Casimir bounds for a Heisenberg magnet in a field on an infinite comb

Site i has spin sᵢ and spin vector Sᵢ (ħ = 1). H is the sum of h over all shifts of the site numbers by multiples of 2. Enclose the ground-state energy per cell, e₀, for
  (a) h = 2S₁·S₂ + S₁·S₃ − (S₁ᶻ + S₂ᶻ), with all spins 1/2
  (b) h = S₁·S₂ + S₁·S₃ − (3/2)(S₁ᶻ + S₂ᶻ), with spin 1/2 on site 1; 3/2 on site 2

(a) Giving each term its own lowest eigenvalue, e₀ ≥ −13/4. Larger blocks can do better, and the addition of angular momenta solves some of them. Translates of a term count as the same term.

If the spins of two groups of sites add up to p ≥ q, the scalar product of their spin vectors is at least −q(p + 1). Two groups of sites whose spins add up to p and q have, at total spin S, a scalar product of at least [S(S+1) − p(p+1) − q(q+1)]/2. When a block's field μ equals one of its allowed values of S, S(S+1)/2 − μS is least there. Allowing single bonds to take shares of the field, write h as the sum of the left sides in
  S₃·S₁ ≥ −(1/2)·(3/2) = −3/4
  S₁·S₂ ≥ −3/4
  S₁·S₂ − (S₁ + S₂)ᶻ ≥ (2 − 2·(3/4))/2 − 1 = −3/4
The shared terms add up: 1 + 1 = 2 for S₁·S₂. So e₀ ≥ −9/4 = −2.25.

Allowing stars (a site with some of its neighbours), write h as the sum of the left sides in
  (1/2)S₁·S₂ ≥ −(1/2)·(1/2)·(3/2) = −3/8
  S₁·S₂ − (S₁ + S₂)ᶻ ≥ −3/4
  (1/2)S₃·(S₁ + S₄ + S₅) ≥ −(1/2)·(1/2)·(5/2) = −5/8
Here 1/2 + 1 + 1/2 = 2 for S₁·S₂; (1/2)·2 = 1 for S₁·S₃. So e₀ ≥ −7/4 = −1.75.

For an upper bound, take the state, repeated every two sites, with
  the singlet S₁·S₂ = −3/4
A bond between separate factors of the state gives ⟨Sᵢᶻ⟩⟨Sⱼᶻ⟩. This gives ⟨h⟩ = 2·(−3/4) = −3/2 = −1.5.

Hence −1.75 ≤ e₀ ≤ −1.5, a gap of 17% of the trial energy's depth below the spectrum's mean (at 0). A ring of 12 sites gives −1.552 (uncertified).

(b) Term by term, e₀ ≥ −5.

Allowing single bonds to take shares of the field, write h as the sum of the left sides in
  S₃·S₁ ≥ −3/4
  (1/4)S₁·S₂ ≥ −(1/4)·(1/2)·(5/2) = −5/16
  (3/4)[S₁·S₂ − 2(S₁ + S₂)ᶻ] ≥ (3/4)[(6 − 3/4 − 15/4)/2 − 4] = −39/16
Here 1/4 + 3/4 = 1 for S₁·S₂; −(3/4)·2 = −3/2 for S₁ᶻ, S₂ᶻ. So e₀ ≥ −7/2 = −3.5.

Allowing stars, write h as the sum of the left sides in
  (3/4)[S₁·S₂ − 2(S₁ + S₂)ᶻ] ≥ −39/16
  (1/4)S₃·(S₁ + S₅) ≥ −(1/4)·(1/2)·2 = −1/4
  (1/4)S₃·(S₁ + S₄ + S₅) ≥ −(1/4)·(1/2)·(7/2) = −7/16
Here 3/4 + 1/4 = 1 for S₁·S₂; −(3/4)·2 = −3/2 for S₁ᶻ, S₂ᶻ; (1/4)·2 + (1/4)·2 = 1 for S₁·S₃. So e₀ ≥ −25/8 = −3.125.

For an upper bound, take the state, repeated every four sites, with
  S₃ + S₆ (spin 2) and S₅ coupled to spin 3/2 up, with scalar product −3/2 and ⟨S₃ᶻ⟩ = 9/20, ⟨S₅ᶻ⟩ = −3/10, ⟨S₆ᶻ⟩ = 27/20
  S₄ᶻ = 3/2
In a group of sites at its largest spin p, Sᵢ acts as sᵢ/p times the group's spin, and an inner bond gives sᵢsⱼ. The moments follow from a rule: if spins p and q are coupled to total spin S with Sᶻ = S, the first has the mean z component [S(S+1) + p(p+1) − q(q+1)]/(2S + 2). Two cells give e₀ ≤ [−9/8 + (−3/10)·(9/20) + (9/20)·(3/2) − 3/8 − (3/2)·3]/2 = −2.73.

Hence −3.125 ≤ e₀ ≤ −2.73, a gap of 14% of the trial energy's depth below the spectrum's mean (at 0). A ring of 8 sites gives −2.895.